Testing the largest local energy for a cosh-type well in three-dimensional hyperbolic space

(a) A particle in three-dimensional hyperbolic space of curvature −1 has H = −∇² + V with V = cosh⁴r + cosh²r + 2 sech²r (ħ²/2m = 1), where r is the distance from a fixed point. E₀ is its lowest energy. The ground state has no node, so work among radial states. Here ∇²ψ = ψ″ + 2ψ′ coth r, with weight sinh²r. Put y = sech²r ∈ (0, 1], so that y′ = −2y tanh r, tanh²r = 1 − y and V = 1/y² + 1/y + 2y. Let φ > 0 have −φ′/φ = W, where W = (4 − 2/y) tanh r. Prove or refute the claim E₀ ≤ sup Hφ/φ.
(b) As in (a), with V = cosh⁴r + cosh²r + 6 sech²r (which becomes 1/y² + 1/y + 6y) and W = (1 − 3/(2y)) tanh r.
(c) As in (a), with V = cosh⁴r + cosh²r + 10 sech²r (which becomes 1/y² + 1/y + 10y) and W = −(1/y) tanh r.

Bounds are rounded outwards (lower ones down, upper ones up). Gaps and percentages come from the rounded numbers as printed.

(a) The local energy is U = Hφ/φ = V + div W − W², where div W = W′ + 2W coth r. Here
  div W = −8/y + 10 + 4y and W² = 4/y² − 20/y + 32 − 16y
  U = −3/y² + 13/y − 22 + 22y
  y²(10 − U) = 3 − 13y + 32y² − 22y³ = (1 − y)[22(y − 5/22)² + 41/22] ≥ 0
so sup U ≤ 10. That would bound E₀ if φ were a trial state, but it is not normalizable.

The other half of Barta's inequality, E₀ ≥ inf U, holds for any other W too, and needs no decay. With W = (a/y + b) tanh r, U = (1 − a²)/y² + (a² − 2ab + 4a + 1)/y + 2ab − b² − a + 2b + (b² + b + 2)y, and inf U is largest near a = 1.00 and b = 1.74. For W = (1/y + 2) tanh r,
  div W = 4/y + 3 + 2y and W² = 1/y² + 3/y − 4y
  U = 2/y + 3 + 8y
  y(U − 11) = 2 − 8y + 8y² = 8(y − 1/2)² ≥ 0
so E₀ ≥ 11. That exceeds 10, so the claim is false.

Upper bound. Take ψ = (1 − 3y/4)χ with χ = sech⁶r, so that ψ′/χ = (6y − 6) tanh r. Averaging over the normalized χ², ⟨yⁿ⁺¹⟩/⟨yⁿ⟩ = 2(n + 5)/(2n + 13), so ⟨1/y²⟩ = 33/16, ⟨1/y⟩ = 11/8, ⟨y⟩ = 10/13, ⟨y²⟩ = 8/13 and ⟨y³⟩ = 112/221. Then
  norm = ⟨1 − 3y/2 + 9y²/16⟩ = 1 − 15/13 + 9/26 = 5/26
  kinetic = ⟨36 − 108y + 108y² − 36y³⟩ = 36 − 1080/13 + 864/13 − 4032/221 = 252/221
  potential = ⟨1/y² − 1/(2y) − 15/16 + 41y/16 − 3y² + 9y³/8⟩ = 33/16 − 11/16 − 15/16 + 205/104 − 24/13 + 126/221 = 4005/3536
and E₀ ≤ (252/221 + 4005/3536)/(5/26) = 8037/680 < 11.82.

So 11.00 ≤ E₀ ≤ 11.82, a gap of 11% of the zero-point energy (7.63). Numerically (uncertified) E₀ ≈ 11.630. On the same scale the lower bound misses it by 8.3%, and the upper by 2.5%.

(b) Here
  div W = −6/y + 7/2 + y and W² = 9/(4y²) − 21/(4y) + 4 − y
  U = −5/(4y²) + 1/(4y) − 1/2 + 8y
  y²(13/2 − U) = 5/4 − y/4 + 7y² − 8y³ = (1 − y)(5/4 + y + 8y²) ≥ 0
so sup U ≤ 13/2 = 6.5. That would bound E₀ if φ were a trial state, but it is not normalizable.

With W = a tanh r, U = 1/y² + 1/y + 2a − a² + (a² + a + 6)y, and inf U is largest near a = 2.75. For W = 3 tanh r,
  div W = 6 + 3y and W² = 9 − 9y
  U = 1/y² + 1/y − 3 + 18y
  y²(U − 23/2) = 1 + y − 29y²/2 + 18y³ = (y − 1/2)²(7/2 + 18y) + 1/8 ≥ 0
so E₀ ≥ 23/2 = 11.5. That exceeds 13/2, so the claim is false.

Upper bound. Take ψ = (1 − 3y/4)χ with χ = sech⁶r, so that ψ′/χ = (6y − 6) tanh r. Averaging over the normalized χ², ⟨yⁿ⁺¹⟩/⟨yⁿ⟩ = 2(n + 5)/(2n + 13), so ⟨1/y²⟩ = 33/16, ⟨1/y⟩ = 11/8, ⟨y⟩ = 10/13, ⟨y²⟩ = 8/13 and ⟨y³⟩ = 112/221. Then
  norm = ⟨1 − 3y/2 + 9y²/16⟩ = 1 − 15/13 + 9/26 = 5/26
  kinetic = ⟨36 − 108y + 108y² − 36y³⟩ = 36 − 1080/13 + 864/13 − 4032/221 = 252/221
  potential = ⟨1/y² − 1/(2y) − 15/16 + 105y/16 − 9y² + 27y³/8⟩ = 33/16 − 11/16 − 15/16 + 525/104 − 72/13 + 378/221 = 5861/3536
and E₀ ≤ (252/221 + 5861/3536)/(5/26) = 9893/680 < 14.55.

So 11.50 ≤ E₀ ≤ 14.55, a gap of 46% of the zero-point energy (6.62). Numerically (uncertified) E₀ ≈ 14.222. On the same scale the lower bound misses it by 41%, and the upper by 5.0%.

(c) Here
  div W = 1 − 4/y and W² = 1/y² − 1/y
  U = −2/y + 1 + 10y
  y(9 − U) = 2 + 8y − 10y² = (1 − y)(2 + 10y) ≥ 0
so sup U ≤ 9. That would bound E₀ if φ were a trial state, but it is not normalizable.

With W = (a/y) tanh r, U = (1 − a²)/y² + (a² + 4a + 1)/y − a + 10y, and inf U is largest near a = 1.00. For W = (1/y) tanh r,
  div W = 4/y − 1 and W² = 1/y² − 1/y
  U = 6/y − 1 + 10y
  y(U − 43/3) = 6 − 46y/3 + 10y² = 10(y − 23/30)² + 11/90 ≥ 0
so E₀ ≥ 43/3 > 14.33. That exceeds 9, so the claim is false.

Upper bound. Take ψ = (1 − 3y/4)χ with χ = sech⁵r, so that ψ′/χ = (21y/4 − 5) tanh r. Averaging over the normalized χ², ⟨yⁿ⁺¹⟩/⟨yⁿ⟩ = 2(n + 4)/(2n + 11), so ⟨1/y²⟩ = 21/8, ⟨1/y⟩ = 3/2, ⟨y⟩ = 8/11, ⟨y²⟩ = 80/143 and ⟨y³⟩ = 64/143. Then
  norm = ⟨1 − 3y/2 + 9y²/16⟩ = 1 − 12/11 + 45/143 = 32/143
  kinetic = ⟨25 − 155y/2 + 1281y²/16 − 441y³/16⟩ = 25 − 620/11 + 6405/143 − 1764/143 = 12/11
  potential = ⟨1/y² − 1/(2y) − 15/16 + 169y/16 − 15y² + 45y³/8⟩ = 21/8 − 3/4 − 15/16 + 169/22 − 1200/143 + 360/143 = 571/208
and E₀ ≤ (12/11 + 571/208)/(32/143) = 8777/512 < 17.15.

So 14.33 ≤ E₀ ≤ 17.15, a gap of 45% of the zero-point energy (6.33). Numerically (uncertified) E₀ ≈ 16.735. On the same scale the lower bound misses it by 38%, and the upper by 6.6%.